A one-dimensional cluster A₂B₂ with contact forces

The real line holds two bosons A of mass 9 and two bosons B of mass 1. H = Σpᵢ²/2mᵢ + Σgᵢⱼδ(xᵢ − xⱼ) over six pairs (ħ = 1), where g(AA) = −1, g(AB) = −2 and g(BB) = −2. Is A₂B₂ stable, and where is the bottom E of its spectrum?

Decimal bounds, including those on the margin of stability, are rounded outwards (lower ones down, upper ones up). Percentages come from the printed bounds.

A pair of reduced mass μ has the cusp exp(−κ|x|), with κ = −μg: κ(AA) = 1 × 9/2 = 9/2, κ(AB) = 2 × 9/10 = 9/5 and κ(BB) = 2 × 1/2 = 1. So A₂ is bound at −½ × 9/2 × 1 = −9/4, AB is bound at −½ × 9/5 × 2 = −9/5 and B₂ is bound at −½ × 1 × 2 = −1.

Hall–Post: the internal kinetic energy is the sum of the pairs' relative ones with weights (mᵢ + mⱼ)/20, and each weight divides that pair's energy. That gives E ≥ −(9/4)/(9/10) − 4 × (9/5)/(1/2) − 1/(1/10) = −269/10 = −26.9000.

Barta: E is at least the least Hψ/ψ of any positive ψ. The product ψ of the six cusps cancels every δ, and decays in each gap at the rate a = Σκ of the pairs spanning it. With vᵢ = −∂ᵢ ln ψ/mᵢ, the four orderings up to reflection have
ordering | a | v | Hψ/ψ = −Σ½mv² | probability
AABB | 81/10, 36/5, 23/5 | −9/10, 1/10, 13/5, 23/5 | −729/200 − 9/200 − 169/50 − 529/50 = −353/20 | 0.3687
ABAB | 81/10, 91/10, 23/5 | −9/10, −1, 1/2, 23/5 | −729/200 − 1/2 − 9/8 − 529/50 = −317/20 | 0.2917
ABBA | 81/10, 91/10, 81/10 | −9/10, −1, 1, 9/10 | −729/200 − 1/2 − 1/2 − 729/200 = −829/100 | 0.0828
BAAB | 23/5, 91/10, 23/5 | −23/5, −1/2, 1/2, 23/5 | −529/50 − 9/8 − 9/8 − 529/50 = −2341/100 | 0.2568
The least value, in BAAB, proves E ≥ −2341/100 = −23.4100. The probabilities go as 1/Πa, halved for ABBA and BAAB with no separate mirror image, and averaging with their unrounded values gives E ≤ −17.8289.

The v need not be a gradient. Squaring ∂ᵢ + mᵢvᵢ proves E ≥ −max Σ½mv² whenever the separation speeds of two neighbours, before and after their exchange, add up to at least −2g: 2 for AA, 4 for AB and 4 for BB. The optimum rounds to this, with v reversed and negated in mirror images.
ordering | v | Σ½mv²
AABB | −0.91, 0.09, 2.68, 4.68 | 18.3053
ABAB | −1.16, −0.67, 0.74, 4.35 | 18.2051
ABBA | −1.39, −1, 1, 1.39 | 18.3889
BAAB | −4.01, −0.5, 0.5, 4.01 | 18.3301
In AABB, for instance, AA has 2 × 1 = 2, AB has 2.59 + 1.41 = 4 with ABAB and BB has 2 × 2 = 4. Hence E ≥ −18.3889.

For an upper bound, let the rate in a gap depend freely on the two groups that it separates: a = 9.1 for A–AB₂, 4.3 for B–A₂B, 7.1 for A₂–B₂ and 9.8 for AB–AB.
ordering | probability | v | Σ½mv² | contacts Σga
AABB | 0.3756 | −91/90, 2/9, 2.8, 4.3 | 17.99 | −9.1 − 14.2 − 8.6 = −31.9
ABAB | 0.2721 | −91/90, −0.7, 11/18, 4.3 | 15.77 | −18.2 − 19.6 − 8.6 = −46.4
ABBA | 0.0643 | −91/90, −0.7, 0.7, 91/90 | 9.691 | −18.2 − 19.6 − 18.2 = −56
BAAB | 0.2880 | −4.3, −11/18, 11/18, 4.3 | 21.85 | −8.6 − 9.8 − 8.6 = −27
The unrounded entries give E ≤ −18.0208, and sums of 3, 8 and 24 such functions, with identical particles told apart and then symmetrized, give −18.0426, −18.1001 and −18.1106 (1.3 s).

Against E ≤ −18.1106, relative gaps are 49% for Hall–Post, 29% for Barta and 1.0% for the unrounded v, whose bound is −18.2919 (10 ms). Uncertified, the optimum's multipliers (and the trial state) give probability 0.378 (0.374) to AABB, 0.327 (0.300) to BAAB and 0.251 (0.268) to ABAB, the trial state's three likeliest orderings, while ⟨δ⟩ is 5.87 (6.10) for AA, 3.25 (3.19) for AB and 2.36 (2.30) for BB.

The same bound on the fragments gives thresholds of at least −8.2037 for B + A₂B, at least −6.1753 for A + AB₂, −18/5 for AB + AB and −13/4 for A₂ + B₂. So A₂B₂ is stable, by at least 9.9069, or about 55% of |E|.